A strict-correlation bound on the ground state of five electrons hopping on 11 sites of a triangular lattice

A finite lattice model has five spin-polarized electrons, at most one per site. Along two unit vectors at 60°, the sites are A (3,0), B (1,1), C (2,1), D (4,1), E (0,2), F (1,2), G (2,2), H (3,2), J (4,2), K (1,3), L (2,3):

      A
   B C   D
  E F G H J
     K L

The softened Coulomb pair energy 240/(r + 1) is rounded to w = 120, 88, 80, 66, 60, 52, 48 at squared distances r² = 1, 3, 4, 7, 9, 13, 16. A uniform field, adding 12 per unit of the first coordinate, gives the rounded site energies v = A 36, B 12, C 24, D 48, E 0, F 12, G 24, H 36, J 48, K 12, L 24. With n_i counting the particles on site i, the Hamiltonian is Ĥ = T + Σ v_i n_i + W, where W is the total repulsion and T hops with amplitude −t = −30 along the bonds AC, BC, BE, BF, CF, CG, DH, DJ, EF, FG, FK, GH, GK, GL, HJ, HL, KL. E₀ is its lowest eigenvalue.

Bounds are rounded outwards (lower ones down, upper ones up). Gaps come from the printed numbers.

The pair energies are
   B   C  D   E   F   G   H   J   K   L
A 88 120 88  66  80  88  80  66  66  66
B    120 60 120 120  88  66  52  80  66
C        80  88 120 120  88  66  88  80
D            52  66  88 120 120  66  80
E               120  80  60  48  88  66
F                   120  80  60 120  88
G                       120  80 120 120
H                           120  88 120
J                                66  88
K                                   120

Upper bounds. Without hopping, the best configuration (list of occupied sites) is ABEJL, with repulsion 88 + 66 + 66 + 66 + 120 + 52 + 66 + 48 + 66 + 88 = 726 and site energy 120, so E₀ ≤ 846. A trial vector from diagonalizing 462 states gives E₀ ≤ 692.09, with ⟨n⟩ = A 0.91, B 0.43, C 0.28, D 0.27, E 0.96, F 0.30, G 0.18, H 0.21, J 0.60, K 0.33, L 0.54 (rounding makes them total 5.01). Gaps are relative to the 153.91 that hopping gains.

Lower bounds. For any potential u, Ĥ = (T + Σ (v_i + u_i) n_i) + (W − Σ u_i n_i). The first part describes free fermions, and is at least the sum of its lowest filled levels, which are rounded down here. The second is classical, and is at least its minimum over the 462 configurations.
1. Take u = 0. The filled levels sum to −90.82 − 45.77 − 11.26 − 2.59 + 29.94 = −120.50. The classical minimum is 726, at ABEJL (tied with ADEJK). So E₀ ≥ 605.50 (gap 56%).
2. Take u = −v, which leaves bare hopping. The filled levels sum to −108.95 − 70.49 − 42.35 − 23.82 + 7.56 = −238.05. The classical minimum is 726 + 120 = 846, at ABEJL. So E₀ ≥ 607.95 (gap 55%).
3. Take the mean field of the trial occupations, Σ_{j≠i} w_ij ⟨n_j⟩, rounded and shifted: u = (6, 98, 149, 70, 1, 147, 160, 121, 0, 96, 55). The filled levels sum to −17.32 + 19.14 + 33.18 + 40.91 + 90.94 = 166.85. The classical minimum is 856 − 534 = 322, at BCDHK. So E₀ ≥ 488.85 (gap 132%).
4. Maximize over u, which is Kohn–Sham theory with the strictly correlated functional, and round: u = (36, 70, 98, 24, 44, 92, 105, 69, 0, 62, 55). The filled levels sum to −14.40 + 5.50 + 28.01 + 55.27 + 82.08 = 156.46. The classical minimum is 776 − 255 = 521, at ABEGJ (tied with 10 others). So E₀ ≥ 677.46 (gap 9.5%).

Before u is rounded, mixtures of the free ground states and of the classical minima share one density, A 0.81, B 0.34, C 0.29, D 0.29, E 0.88, F 0.34, G 0.19, H 0.27, J 0.62, K 0.43, L 0.53 (uncertified; rounding makes them total 4.99). The determinant of the filled levels is itself a trial state, with energy at most 697.3. The gap of 14.63 has two sources: the trial vector lies 2.80 above step 4's sum of levels and 11.83 above its classical minimum. Eight of the vector's likeliest configurations are
configuration | repulsion W | Σu | W − Σu above its minimum | probability
ABEJL | 726 | 205 | 0 | 0.087
AEFJL | 748 | 227 | 0 | 0.085
ABEJK | 740 | 212 | 7 | 0.066
ACEJL | 754 | 233 | 0 | 0.052
ADEFL | 772 | 251 | 0 | 0.042
ABDEL | 752 | 229 | 2 | 0.041
ABEGJ | 776 | 255 | 0 | 0.037
ACEJK | 762 | 240 | 1 | 0.032

Changing the hopping, with u optimized anew and each gap relative to that hopping's gain:
t | E₀ ≥, with u = 0 | E₀ ≥, best u | E₀ ≤ | gap
2 | 782.0 | 843.670 | 843.915 | 12%
8 | 759.3 | 821.75 | 825.59 | 19%
20 | 682.0 | 747.94 | 759.20 | 13%
30 | 605.5 | 677.46 | 692.09 | 9.5%
80 | 212.3 | 297.35 | 319.76 | 4.3%
200 | −738.5 | −645.48 | −620.65 | 1.7%